Moment hierarchy for the transverse-field Ising ferromagnet on the centred pyrochlore lattice, J = (−1, −1), h = 5

Spins 1/2 with Pauli matrices X, Y, Z sit on the infinite centred pyrochlore lattice (an extra site inside every tetrahedron). Its 3D cell has six sites (A1 to A4, B1, B2), and A2(0,1,0) is A2 shifted by (0,1,0) cells. Each cell's 20 bonds form two symmetry classes:
class 1, J₁ = −1: A1–A2, A1–A2(0,1,0), A1–A3, A1–A3(1,0,0), A1–A4, A1–A4(0,0,−1), A2–A3, A2–A3(1,−1,0), A2–A4, A2–A4(0,−1,−1), A3–A4, A3–A4(−1,0,−1) (making a connected net)
class 2, J₂ = −1: A1–B1, A1–B2, A2–B1(0,−1,0), A2–B2, A3–B1(−1,0,0), A3–B2, A4–B1(0,0,1), A4–B2 (spokes, making a connected net)
H = Σ J ZᵢZⱼ − h Σ Xᵢ counts each bond once, with h = 5. Bound the ground-state energy per site, e.

Bounds and proved ranges are rounded outwards (lower ends down, upper ends up). Gaps and percentages come from the printed numbers.

Let z₁, z₂ be the means of ⟨ZZ⟩ over each class and x(A), x(B) those of ⟨X⟩ over each letter's sites. Then e = −2z₁ − (4/3)z₂ − (10/3)x(A) − (5/3)x(B). Squares give a first bound. Products are symmetrized, so that anticommuting strings cancel, and a string outside H is bounded by ±1.
Call A1 site 0 and A2, A3, A4, A2(0,1,0), A3(1,0,0), A4(0,0,−1), B1, B2 sites 1 to 8, with T₁ = Z₀Z₁+Z₀Z₂+Z₀Z₃+Z₀Z₄+Z₀Z₅+Z₀Z₆, T₂ = Z₀Z₇+Z₀Z₈ and T₃ = X₀. For V = −1.23 + 0.13 T₁ + T₃,
  0 ≤ V² = 1.5129 − 0.3198 T₁ − 2.46 T₃ + 0.0169 T₁² + 0.26 T₁T₃ + T₃².
On average T₁ = 6z₁, T₃ = x(A), T₁² ≤ 24 + 12z₁, T₁T₃ = 0 and T₃² = 1, so −1.716 z₁ − 2.46 x(A) ≥ −2.9185.
Call B1 site 0 and A1, A2(0,1,0), A3(1,0,0), A4(0,0,−1) sites 1 to 4, with T₁ = Z₀Z₁+Z₀Z₂+Z₀Z₃+Z₀Z₄ and T₂ = X₀. For V = −1.19 + 0.2 T₁ + T₂,
  0 ≤ V² = 1.4161 − 0.476 T₁ − 2.38 T₂ + 0.04 T₁² + 0.4 T₁T₂ + T₂².
On average T₁ = 4z₂, T₂ = x(B), T₁² = 4 + 12z₁, T₁T₂ = 0 and T₂² = 1, so 0.48 z₁ − 1.904 z₂ − 2.38 x(B) ≥ −2.5761.
Multiplying by 1.355 and 0.7003 and adding gives e ≥ −5.75862 + R, with the remainder R = −0.01097 z₁ + 0.00004 z₂ − 0.00004 x(A) + 0.00005 x(B) (rounded away from zero). Since z₁ ≤ 1, z₂ ≥ −1, x(A) ≤ 1 and x(B) ≥ −1, R ≥ −0.0111. So e ≥ −5.7698.

Any state bounds e from above. These repeat a unit along the given cell vectors, perhaps with commuting or disjoint gates on top, so that interval arithmetic can evaluate them on the infinite lattice.
optimized unit | repeated by | e ≤
six unentangled spins | (1,0,0) (0,1,0) (0,0,1) | −5.2741
six spins with 20 commuting gates exp(−iθSᶻSᶻ), one a bond, in local axes | (1,0,0) (0,1,0) (0,0,1) | −5.3177
one 16-site and one 8-site cluster | (1,0,0) (1,−1,1) (0,2,2) | −5.3014
one 16-site and one 8-site cluster joined by four 4-site gates | (1,0,0) (1,−2,0) (0,1,2) | −5.3165

The matrix ⟨P†Q⟩ over any list of operators is positive semidefinite in every state. A ground state averaged over symmetries keeps its energy, so entries can be equated under translations and 48 point operations, and many vanish or coincide by spin symmetries and time reversal. Optimizing over the remaining entries, or moments, is a semidefinite program, whose dual certificate is verified in interval arithmetic. Lists are centred on A1 and B1, with 1 included, and reach is the sum of an operator's sites' distances from the centre, in bonds. For example, with A1, A2, B1, A3 as sites 0 to 3, the matrix's real part includes
P \ Q | Z₀ | Z₁ | Z₂ | Z₃ | iY₀
Z₀ | 1 | z₁ | z₂ | z₁ | x(A)
Z₁ | z₁ | 1 | ⟨Z₁Z₂⟩ | z₁ | 0
Z₂ | z₂ | ⟨Z₁Z₂⟩ | 1 | ⟨Z₁Z₂⟩ | 0
Z₃ | z₁ | z₁ | ⟨Z₁Z₂⟩ | 1 | 0
iY₀ | x(A) | 0 | 0 | 0 | 1

rung | operators added (how many at each centre) | moments | e ≥ | relative gap to −5.3177 | uncertified z₁, z₂, x(A), x(B) | seconds
1 | X, Y, Z to reach 1 (27+15); H's own bond strings to reach 1 (8+4) | 28 | −5.4580 | 2.6% | 0.50, 0.37, 0.75, 0.88 | <0.1
2 | H's own bond strings to reach 2 (20+10) | 48 | −5.4580 | 2.6% | 0.50, 0.37, 0.75, 0.88 | <0.1
3 | other Pauli strings on bonds to reach 1 (64+32) | 88 | −5.4172 | 1.9% | 0.45, 0.34, 0.77, 0.89 | 0.1
4 | products of spins two steps apart to reach 2 (360+144) | 1373 | −5.3461 | 0.53% | 0.46, 0.34, 0.75, 0.89 | 3
5 | X, Y, Z to reach 2 (99+63); H's own bond strings to reach 4 (80+50); other Pauli strings on bonds to reach 3 (352+208) | 3465 | −5.3384 | 0.39% | 0.46, 0.34, 0.75, 0.89 | 23

Starting from rung 4's −5.3461, each group of operators is either dropped or extended by one shell, and the extensions' gains were used to choose rung 5:
operators | e ≥ if dropped | next reach (how many) | moments | e ≥ if extended
X, Y, Z | −5.3486 | 2 (99+63) | 1387 | −5.3457
H's own bond strings | −5.3483 | 3 (44+26) | 1482 | −5.3437
other Pauli strings on bonds | −5.3578 | 2 (160+80) | 1670 | −5.3428
products of spins two steps apart | −5.4172 | not run | – | –
Dropping products of spins two steps apart costs most, 0.0711 or 250% of that rung's gap. Of the extensions that were run, that of other Pauli strings on bonds gains most, 0.0033 or 12% of that rung's gap.

Rung 5 raises the −5.7698 worked out above to −5.3384, with a separate certificate that isn't printed. So −5.3384 ≤ e ≤ −5.3177, which is 0.0436 to 0.0643 below the unentangled state's −5.2741. Quantum Monte Carlo on 1296 sites at temperature 1/10 gives an uncertified −5.3233 ± 0.0018. Minimizing and maximizing a mean under rung 4 and e ≤ −5.3177 bounds it too.
symmetry-averaged mean | rung 5, uncertified | best trial state | proved range
z₁ | 0.456 | 0.484 | 0.289 to 0.612
z₂ | 0.340 | 0.353 | 0.207 to 0.478
x(A) | 0.748 | 0.724 | not run
x(B) | 0.887 | 0.880 | 0.788 to 0.956
ZZ on A1–B1(−1,0,0) (2 steps) | 0.289 | not run | 0.136 to 0.445
ZZ on A1–A2(1,0,0) (2 steps) | 0.419 | not run | 0.218 to 0.596
ZZ on A1–A1(1,−1,0) (3 steps) | 0.417 | not run | 0.190 to 0.608
ZZ on A1–B1(1,−1,0) (3 steps) | 0.285 | not run | not run
ZZ on A1–B1(1,−1,1) (4 steps) | 0.294 | not run | not run

At other values of h, rung 4 and a state with commuting gates, its repeating unit and angles chosen afresh for each row, give these bounds, beside the rung's uncertified means:
h | e ≥ | e ≤ | relative gap | z₁ | z₂ | x(A) | x(B) | ZZ on A1–B1(−1,0,0)
2 | −3.6633 | −3.6625 | 0.022% | 0.93 | 0.86 | 0.26 | 0.46 | 0.86
3 | −4.0689 | −4.0651 | 0.093% | 0.84 | 0.71 | 0.41 | 0.64 | 0.70
4 | −4.6299 | −4.6175 | 0.27% | 0.68 | 0.53 | 0.57 | 0.78 | 0.51
6 | −6.2098 | −6.1769 | 0.53% | 0.22 | 0.18 | 0.90 | 0.96 | 0.10
7 | −7.1589 | −7.1470 | 0.17% | 0.12 | 0.11 | 0.96 | 0.98 | 0.03
9 | −9.1129 | −9.1094 | 0.038% | 0.08 | 0.08 | 0.98 | 0.99 | 0.01